Weighted clusters for the spin-1 bilinear-biquadratic model on the ruby lattice with the diameters of its hexagons, J = (1, 1, 1), b = 0.2

Spins 1 sit on the infinite ruby lattice with the diameters of its hexagons. Its 2D cell has six sites (A1 to A6), and A3(0,1) is A3 shifted by (0,1) cells. Each cell's 15 bonds form three symmetry classes:
class 1, J₁ = 1: A1–A4, A1–A5, A2–A3, A2–A6, A3–A6, A4–A5 (making triangles)
class 2, J₂ = 1: A1–A2, A1–A3(0,1), A2–A4(−1,0), A3–A5(−1,0), A4–A6(0,1), A5–A6 (making hexagons)
class 3, J₃ = 1: A1–A6(−1,1), A2–A5(−1,1), A3–A4(−1,−1) (diameters, making dimers)
H = Σ J [Sᵢ·Sⱼ + b (Sᵢ·Sⱼ)²] counts each bond once, with b = 0.2 and ħ = 1. Bound the ground-state energy per site, e.

Bounds are rounded outwards (lower ones down, upper ones up), and a tiny safety margin can shift even round values. Gaps and percentages come from the printed numbers.

Let c₁, c₂, c₃ be the means of ⟨S·S⟩ over each class and q₁, q₂, q₃ those of ⟨(S·S)²⟩ over each class. Then e = c₁ + c₂ + 0.5 c₃ + 0.2 q₁ + 0.2 q₂ + 0.1 q₃. One bond has S·S = −2, −1, 1 at total spin 0, 1, 2, with levels −1.2, −0.8, 1.2. Term by term, e ≥ −(5/2) × 1.2 = −3.0000.

Any state bounds e from above. These repeat a unit along the given cell vectors, perhaps with commuting or disjoint gates on top, so that interval arithmetic can evaluate them on the infinite lattice.
optimized unit | repeated by | e ≤
18 unentangled spins | (1,1) (1,−2) | −1.0881
three 6-site clusters | (1,1) (1,−2) | −1.2727
three 6-site clusters joined by six 3-site gates | (1,1) (1,−2) | −1.3667

For Anderson's cluster bound, spread one cell's total couplings, 6 for c₁, 6 for c₂, 3 for c₃, 1.2 for q₁, 1.2 for q₂ and 0.6 for q₃, over the matching terms in a cluster, to make an operator W. Averaged over its symmetry copies, ⟨W⟩ = 6e in the ground state, so e ≥ λ/6 for its lowest eigenvalue λ. The weights can be tuned, and other terms added with weights that cancel over equivalent places, since neither changes that average. These are four of 28 clusters tried with tuned weights, each the best trade-off of bound and simplicity in its size range, except III, picked as a weaker contrast:
I, a class-1 bond with five of its seven neighbours: A1, A4, A5, A3(0,1), A6(0,1), A3(1,1), A6(−1,1)
II, A1 with its five neighbours and two further sites: A1, A6(−1,1), A4, A5, A2, A3(0,1), A4(−1,0), A5(−1,1)
III, a square with four of its ten neighbours: A1, A2, A6, A5, A1(1,−1), A2(1,−1), A5(−1,1), A6(−1,1)
IV, a square with two of its ten neighbours and four further sites: A1, A2, A5(−1,1), A6(−1,1), A3(0,1), A4(−1,0), A1(−1,0), A2(0,1), A5(−1,0), A6(0,1)

The table has certified lower bounds on e, with the number of free weights in brackets. The gap is from a row's best bound to the best trial state's energy, relative to 2.0334, that state's depth below the infinite-temperature energy 2/3.
cluster | sites | bonds by class | equal weights | tuned weights | added pair terms | added four-site terms | gap | seconds
I | 7 | 4+2+2 | −1.7886 | −1.6747 (4) | −1.6730 (6) | −1.6727 (7) | 15% | 0.4
II | 8 | 3+6+3 | −1.7870 | −1.5388 (8) | −1.5347 (14) | −1.5344 (31) | 8.2% | 3
III | 8 | 2+4+4 | −2.2276 | −2.1285 (2) | none free | none free | 37% | 0.3
IV | 10 | 6+6+3 | −1.7459 | −1.5339 (6) | −1.5331 (8) | not run | 8.2% | 11
On IV, tuned weights close 56% of the gap from −1.7459 and added pair terms 0.21%. The 7 sites of I beat the 8 of III by 0.4558.

Number the sites of II from 1 to 8. Each row's terms share its weight evenly.
for | terms | equal weight | mean in a ground state of that W | tuned weight
c₁ | 1–3, 1–4 | 4 | −0.842 | 5.273
c₁ | 3–4 | 2 | −1.000 | 0.727
c₂ | 1–5, 1–6 | 2 | −0.949 | 5.475
c₂ | 2–7, 2–8 | 2 | −1.311 | 0.264
c₂ | 5–7, 6–8 | 2 | −1.311 | 0.261
c₃ | 1–2 | 1 | −0.949 | 2.737
c₃ | 5–8, 6–7 | 2 | −1.311 | 0.263
q₁ | 1–3, 1–4 | 0.8 | 1.285 | 1.747
q₁ | 3–4 | 0.4 | 1.000 | −0.547
q₂ | 1–5, 1–6 | 0.4 | 1.926 | 0.813
q₂ | 2–7, 2–8 | 0.4 | 2.312 | 0.194
q₂ | 5–7, 6–8 | 0.4 | 2.312 | 0.193
q₃ | 1–2 | 0.2 | 1.926 | 0.406
q₃ | 5–8, 6–7 | 0.4 | 2.312 | 0.194
Equal weights let c₂ be −1.311 on 2–7 but −0.949 on the equivalent 1–5. Tuning gives these two terms the weights 0.13 and 2.7, and both means become −1.223 in a mixture of the tuned W's lowest states. For total Sᶻ = 0, 1, 2, 3, 4, W's lowest levels are −9.2330, −9.2330, −9.2330, −9.2042, −9.1620, and no other sector goes below the least of them. With these rounded weights, interval Cholesky factorization proves W ≥ −9.2331, so e ≥ −1.5389. The table's −1.5388 comes from a separate certificate, with the weights tuned to seven decimals.

That optimum still tells apart operators that the lattice makes equivalent. Added terms equalize the set below, the best of up to four tried, using three of the six further free weights.
added terms | mean beforehand | weight
S·S on 1–7, 1–8 | 0.959 | −2.539
S·S on 2–5, 2–6 | 0.994 | 1.39
S·S on 5–6 | 0.994 | 0.695
S·S on 7–8 | 0.905 | 0.454
The 14 earlier weights are now 5.259, 0.741, 6.006, −0.003, −0.003, 3.003, −0.003, 1.737, −0.537, 0.95, 0.125, 0.125, 0.475, 0.125. With this rounding, W ≥ −9.2089, so e ≥ −1.5349, a gain of 0.004. The table's −1.5347 comes from a separate certificate, with all 14 free weights tuned to seven decimals.

The best lower bound is the table's entry for IV with added pair terms, whose certificate isn't printed. So −1.5331 ≤ e ≤ −1.3667, which is 0.2786 to 0.4450 below the unentangled state's −1.0881. Diagonalizing 12 sites with periods (1,0) (1,−2) gives an uncertified −1.2503, which the upper bound rules out for the infinite lattice.
uncertified mean | optimum of cluster IV | best trial state | difference × coefficient in e
c₁ | −0.6556 | −0.5836 | 0.0720
c₂ | −1.2410 | −1.1616 | 0.0794
c₃ | −1.2377 | −1.1496 | 0.0441
q₁ | 1.5624 | 1.5560 | −0.0013
q₂ | 2.2340 | 2.1447 | −0.0179
q₃ | 2.2315 | 2.1308 | −0.0101
The last column adds up to 0.1662, which differs from cluster IV's gap of 0.1664 owing to rounding.

Retuning cluster II, without added terms, at other values of b gives these bounds, beside some of its uncertified means:
b | e ≥ | q₁ | q₂ | q₃
−0.4 | −4.6315 | 1.79 | 2.39 | 2.39
−0.2 | −3.5688 | 1.72 | 2.35 | 2.35
0 | −2.5347 | 1.63 | 2.30 | 2.30
0.4 | −0.6140 | 1.38 | 1.99 | 1.99
0.6 | 0.1842 | 1.21 | 1.64 | 1.64
1 | 1.4999 | 1.06 | 1.11 | 1.12
Used as a trial state at another b, the original ground state has energy e + (q₁ + q₂ + 0.5 q₃)(b − 0.2), which can't be below that row's bound. Since e ≤ −1.3667, b = 0.6 gives q₁ + q₂ + 0.5 q₃ ≥ (0.1842 + 1.3667)/0.4 ≥ 3.877 and b = −0.4 gives q₁ + q₂ + 0.5 q₃ ≤ (−4.6315 + 1.3667)/(−0.6) ≤ 5.442.